Choosing moments to bound the energy of octalene in the Hubbard model

The molecule is C₁₄H₁₂, with the SMILES C1=CC=CC2=C(C=C1)C=CC=CC=C2. Its 14 carbons, numbered in that order, have one π orbital each, and the 15 bonds are 1–2–…–8, 9–10–11–12–13–14, 1–8, 5–14 and 6–9. The Hamiltonian is H = −t Σ hᵢⱼ + U Σ nᵢ↑nᵢ↓, where hᵢⱼ = Σσ (c†ᵢσ cⱼσ + h.c.) hops along a bond. Here t = 1 and U = 1, so energies are in units of t.

E₀ is the lowest energy of this finite lattice model with 14 π electrons. Which of eight families of constraints raise a lower bound on it most cheaply?

Bounds are rounded outwards (lower ones down, upper ones up), and in the table of candidates, shares between 1.5% and 2% are rounded down. Unless stated otherwise, gaps and percentages come from the printed numbers.

The Hückel levels are ±2.263, ±1.802, ±1.596, ±1.516, ±1.247, ±0.445 and ±0.183, so 14 free electrons close a shell below a gap of 0.366, at a total of −18.10. With the interaction, the best determinant found gives E₀ ≤ −14.60311, and a matrix-product state of bond dimension 200 gives E₀ ≤ −14.84871. Their difference, 0.24560, serves as the correlation energy.

A ground state makes the matrix ⟨A†B⟩ positive semidefinite for A, B in any list of operators, and has ⟨A†(Σnᵢ − 14)⟩ = 0, so the least ⟨H⟩ under these conditions is a lower bound. The first list has 1, cᵢσ, nᵢ, nᵢ↑nᵢ↓, cᵢ↑cᵢ↓, the spins Sᵢ and their adjoints. Averaging over spin rotations, particle–hole conjugation and the four permutations of the atoms that preserve H leaves 132 unknown moments, and the bound is −18.10312, which up to rounding is no better than dropping the interaction. No state has the optimal moments found. They make atom 5 empty, single and double with probabilities p₀ = 0.000, p₁ = 1.000 and p₂ = 0.000, for which Cauchy–Schwarz limits √(⟨h₄₅⟩² + ⟨h₅₆⟩² + ⟨h₅,₁₄⟩²) to √(8p₁)(√p₀ + √p₂) = 0.00, yet they have √(1.275² + 0.526² + 1.275²) = 1.88.

At atom 5 the equations of motion are
  [c₅↑, H] = −c₄↑ − c₆↑ − c₁₄↑ + n₅↓c₅↑,
  [n₅↓c₅↑, H] = n₅↓c₅↑ − (n₅↓c₄↑ − S⁻₅c₄↓ + c†₄↓c₅↑c₅↓) − (n₅↓c₆↑ − S⁻₅c₆↓ + c†₆↓c₅↑c₅↓) − (n₅↓c₁₄↑ − S⁻₅c₁₄↓ + c†₁₄↓c₅↑c₅↓).
They suggest some of these eight candidates, each taken together with adjoints, spin-rotated images and i ↔ j:
- Hubbard operators: nᵢ↓cᵢ↑ on the 14 atoms
- bond hops: c†ᵢσ cⱼσ′ on the 15 bonds
- spin-dressed electrons: Sᶻᵢcⱼ↑ + S⁻ᵢcⱼ↓ on the 15 bonds
- charge-dressed electrons: nᵢcⱼ↑ on the 15 bonds
- spin twists: Sᵢ×Sⱼ on the 15 bonds
- assisted hops: Σσ (nᵢ,−σ − ½)c†ᵢσ cⱼσ on the 15 bonds
- distant spin dressings: Sᶻᵢcₖ↑ + S⁻ᵢcₖ↓ on the 18 pairs i, k two bonds apart
- two-site density matrices: ρ ⪰ 0 on the 15 bonds

Each round tries every candidate left. The table gives the share of the remaining gap that it closes, and in brackets the moments that it adds. Of those that close at least 2% and a third of the round's largest share, the best per added moment is kept. A row ends when its family is kept. We stop after six rounds. Figures for sets whose bounds aren't printed use unrounded values.

candidate | round 1 | round 2 | round 3 | round 4 | round 5 | round 6
Hubbard operators | 90% (37)
bond hops | 70% (168) | 0% (168) | 1.6% (163) | 7% (154)
spin-dressed electrons | 0% (105) | 47% (145)
charge-dressed electrons | 48% (105) | 8% (145) | 3% (232) | 8% (327) | 7% (322)
spin twists | 0% (32) | 0% (32) | 0.2% (32) | 1.8% (32) | 0.4% (77) | 0.2% (77)
assisted hops | 33% (316) | 0% (311) | 0% (311) | 0% (311) | 1% (301) | 2% (283)
distant spin dressings | 0% (137) | 42% (191) | 31% (308)
two-site density matrices | 25% (5) | 0% (0) | 0% (0) | 0% (0) | 0% (0) | 0% (0)

round | added | moments | largest block | seconds for the kept set | E₀ ≥ | gap/correlation energy
1 | Hubbard operators | 169 | 8 | 0.1 | −15.17944 | 135%
2 | spin-dressed electrons | 314 | 16 | 0.1 | −15.02556 | 72%
3 | distant spin dressings | 622 | 25 | 0.5 | −14.97162 | 50%
4 | bond hops | 776 | 25 | 0.8 | −14.96266 | 46%
5 | charge-dressed electrons | 1098 | 33 | 2.3 | −14.95431 | 43%
6 | assisted hops | 1381 | 33 | 3.2 | −14.95218 | 42%

The spin-dressed electrons work together with the Hubbard operators: they raise the bound by under 0.001 in round 1, but by 0.15388 in round 2. Once the Hubbard operators are in, the gain from bond hops falls from 2.263 to under 0.001. Leaving one family out of the final set multiplies its gap by 3.0 (Hubbard operators), 1.45 (spin-dressed electrons), 1.59 (distant spin dressings), 1.09 (bond hops), 1.09 (charge-dressed electrons) and 1.02 (assisted hops).

Here are some uncertified moments of the optima found, beside the symmetry-averaged trial state's. Spin correlations are left out where the energy needn't fix them yet.

moment | round 1 | round 2 | round 6 | trial state
⟨n₁↑n₁↓⟩ | 0.176 | 0.195 | 0.201 | 0.213
⟨n₃↑n₃↓⟩ | 0.176 | 0.196 | 0.200 | 0.213
⟨n₄↑n₄↓⟩ | 0.176 | 0.193 | 0.201 | 0.213
⟨n₅↑n₅↓⟩ | 0.179 | 0.203 | 0.207 | 0.218
⟨h₁₂⟩ | 1.223 | 1.188 | 1.188 | 1.162
⟨h₁₈⟩ | 1.229 | 1.280 | 1.282 | 1.321
⟨h₃₄⟩ | 1.240 | 1.204 | 1.200 | 1.176
⟨h₄₅⟩ | 1.156 | 1.210 | 1.215 | 1.247
⟨h₅₆⟩ | 0.704 | 0.615 | 0.606 | 0.541
⟨S₁·S₂⟩ | – | −0.191 | −0.187 | −0.159
⟨S₁·S₈⟩ | – | −0.223 | −0.216 | −0.208
⟨S₃·S₄⟩ | – | −0.194 | −0.189 | −0.163
⟨S₄·S₅⟩ | – | −0.201 | −0.191 | −0.184

The mean occupations per one-electron orbital, each rounded on its own, are:

level | round 1 | round 2 | round 6 | trial state
−2.263 | 1.994 | 1.992 | 1.989 | 1.991
−1.802 | 1.990 | 1.990 | 1.987 | 1.988
−1.596 | 1.988 | 1.989 | 1.988 | 1.987
−1.516 | 1.987 | 1.988 | 1.989 | 1.987
−1.247 | 1.980 | 1.984 | 1.986 | 1.984
−0.445 | 1.872 | 1.915 | 1.937 | 1.965
−0.183 | 1.590 | 1.795 | 1.812 | 1.940
0.183 | 0.410 | 0.205 | 0.188 | 0.060
0.445 | 0.128 | 0.085 | 0.063 | 0.035
1.247 | 0.019 | 0.016 | 0.014 | 0.016
1.516 | 0.013 | 0.012 | 0.011 | 0.013
1.596 | 0.012 | 0.011 | 0.012 | 0.013
1.802 | 0.009 | 0.010 | 0.013 | 0.012
2.263 | 0.006 | 0.008 | 0.011 | 0.009

With the multipliers checked in interval arithmetic, the families kept give −14.95218 ≤ E₀ ≤ −14.84871. For other values of U, here is the bracket with the first list and Hubbard operators, and the share of it that one more family closes.

U | 2 | 4 | 8 | 16
E₀ ≤ | −12.120 | −8.375 | −4.832 | −2.521
E₀ ≥ | −13.004 | −9.888 | −6.390 | −3.572
bond hops | 0% | 0% | 0% | 0%
spin-dressed electrons | 50% | 50% | 52% | 54%
charge-dressed electrons | 10% | 14% | 18% | 16%
spin twists | 0% | 0% | 0% | 0%
assisted hops | 0% | 0% | 0% | 0%
distant spin dressings | 36% | 30% | 21% | 11%
two-site density matrices | 0% | 0% | 0% | 0%